Quantum bond vibrations in a C₂₄H₁₄ skeleton with six six-membered rings

In a Su–Schrieffer–Heeger model without Coulomb terms, 24 π electrons in all, each of spin ½, move on 24 carbon atoms, bonded along 1–2–3–4–5–6–7–8–9–10–11–12–13–14–1, 2–24–23–22–4, 3–12, 5–21–20–19–7, 6–11, 8–18–17–16–15–9. The one-electron matrix h has −t on each of the 29 bonds, and each t is the coordinate of its own untruncated oscillator, with the potential (t − 1)²/κ and the quantum ω. In units of an unstrained bond's hopping, κ = 0.5 and ω = 0.2. Enclose the ground energy E, counted from the free oscillators' zero-point energy.

Bounds are rounded outwards (lower ones down, upper ones up), and both terms of a bond's energy are rounded so as to lower it. The tables' gaps come from the printed numbers.

At t = 1, det(x + h) = (x − 1)³(x + 1)³(x¹⁸ − 26x¹⁶ + 281x¹⁴ − 1645x¹² + 5689x¹⁰ − 11862x⁸ + 14522x⁶ − 9591x⁴ + 2806x² − 225). The occupied Hückel levels are −2.616, −2.298, −1.993, −1.808, −1.592, −1.403, −1.217, −1.000, −1.000, −1.000, −0.725, −0.351, which before rounding give −34.007. A Lewis structure that doubles 1–14, 2–24, 3–4, 5–21, 6–7, 8–18, 9–15, 10–11, 12–13, 16–17, 19–20, 22–23, at t = 1.5, gives E ≤ −12·2.5 = −30.

At any geometry the electrons' energy is at least −tr|X|, with X = h − μ, and tr|X| ≤ tr(A + XA⁻¹X)/2 for every matrix A > 0. That is quadratic in the t's, so H lies above a set of softened harmonic oscillators. For μ = 0 and a diagonal A, each atom adds −A/2. A bond gains −ct², with c the mean of 1/A on its two atoms, and its ground energy is −c/(1 − κc) + (ω/2)(√(1 − κc) − 1).
A = 2.1, as in McClelland's bound, gives E ≥ −24·1.05 − 29(0.625 + 0.0128) = −43.6962. Better, take A = 1.9 on the 14 atoms with two bonds and 2.3 on the ten atoms with three bonds:
nine bonds of type 2–2: c = 10/19, 1 − κc = 14/19, energy −0.7143 − 0.0142
ten bonds of type 2–3: c = 210/437, 1 − κc = 332/437, energy −0.6326 − 0.0129
ten bonds of type 3–3: c = 10/23, 1 − κc = 18/23, energy −0.5556 − 0.0116
So E ≥ −(14·1.9 + 10·2.3)/2 − 9·0.7285 − 10·0.6455 − 10·0.5672 = −43.4835.

From above, relaxing the bonds to t = 1 + κp, with p the bond order, moves the levels to −3.33, −2.96, −2.60, −2.35, −2.07, −1.84, −1.59, −1.31, −1.29, −1.28, −0.98, −0.51, at an elastic cost of 5.116. From the unrounded levels, that determinant gives E ≤ −39.108, and mixing in states with one phonon and one electron–hole pair gives E ≤ −39.242 (30 ms). The unrounded levels' HOMO–LUMO gap goes from 0.703 to 1.027. The tables give upper minus lower bound relative to the upper bound's gain over Hückel, here 5.235. The choice A = |X|, with μ at the Fermi level, makes the inequality exact at one geometry. At the relaxed one its diagonal is 1.68, 2.07, 2.01, 2.00, 2.01, 2.00, 2.02, 2.00, 2.06, 1.62, 2.01, 2.00, 1.69, 1.78, 1.70, 1.77, 1.75, 1.73, 1.70, 1.78, 1.70, 1.69, 1.78, 1.68. The first two rows are worked above, and each later bound is a separate certificate with a full matrix A.
A | E ≥ | gap
a number | −43.6962 | 85%
by number of bonds | −43.4835 | 81%
|X| with every t ≈ 1.29 | −39.731 | 9.3%
|X| at the relaxed geometry | −39.663 | 8.0%
optimized (10 ms) | −39.652 | 7.8%

At the relaxed geometry the comparison potential touches the true one and is convex, so for classical nuclei that geometry is the global minimum (to 10⁻⁶ in energy). The optimized A leaves frequencies of 0.74 to 0.89 times ω. Against the determinant it loses 0.544, 1.9% of that in the potential's minimum and 98.1% in zero-point energy, while the phonon admixture gains 0.134. Uncertified:
bonds | Hückel p | relaxed t | mean t in the lower bound
1–2, 2–24 | 0.55 | 1.27 | 1.27
1–14, 23–24 | 0.71 | 1.36 | 1.35
2–3 | 0.53 | 1.27 | 1.26
3–4, 3–12 | 0.53 | 1.26 | 1.26
4–5, 11–12 | 0.41 | 1.19 | 1.19
4–22, 12–13 | 0.64 | 1.34 | 1.32
5–6 | 0.54 | 1.27 | 1.27
5–21 | 0.63 | 1.32 | 1.31
6–7 | 0.55 | 1.28 | 1.28
6–11 | 0.49 | 1.23 | 1.23
7–8 | 0.46 | 1.22 | 1.22
7–19 | 0.59 | 1.29 | 1.29
8–9 | 0.53 | 1.28 | 1.27
8–18 | 0.59 | 1.30 | 1.29
9–10 | 0.53 | 1.25 | 1.26
9–15 | 0.57 | 1.28 | 1.28
10–11 | 0.69 | 1.36 | 1.35
13–14, 22–23 | 0.63 | 1.30 | 1.31
15–16 | 0.71 | 1.36 | 1.36
16–17 | 0.62 | 1.30 | 1.30
17–18 | 0.70 | 1.35 | 1.35
19–20 | 0.69 | 1.35 | 1.34
20–21 | 0.65 | 1.32 | 1.32

one change | range of relaxed t | E ≥, relaxed A | E ≥, optimized A | E ≤ | gap
ω = 0.03 | as above | −39.192 | −39.192 | −39.130 | 1.2%
ω = 0.3 | as above | −39.940 | −39.916 | −39.300 | 12%
ω = 0.5 | as above | −40.495 | −40.431 | −39.402 | 19%
ω = 1 | as above | −41.881 | −41.660 | −39.605 | 37%
κ = 0.1 | 1.04 to 1.07 | −35.153 | −35.152 | −35.058 | 8.9%
κ = 0.2 | 1.08 to 1.14 | −36.290 | −36.288 | −36.107 | 8.6%
κ = 0.3 | 1.12 to 1.22 | −37.420 | −37.415 | −37.153 | 8.3%
κ = 1.2 | 1.39 to 1.93 | −47.396 | −47.366 | −46.543 | 6.6%
κ = 1.5 | 1.46 to 2.19 | −50.681 | −50.644 | −49.677 | 6.2%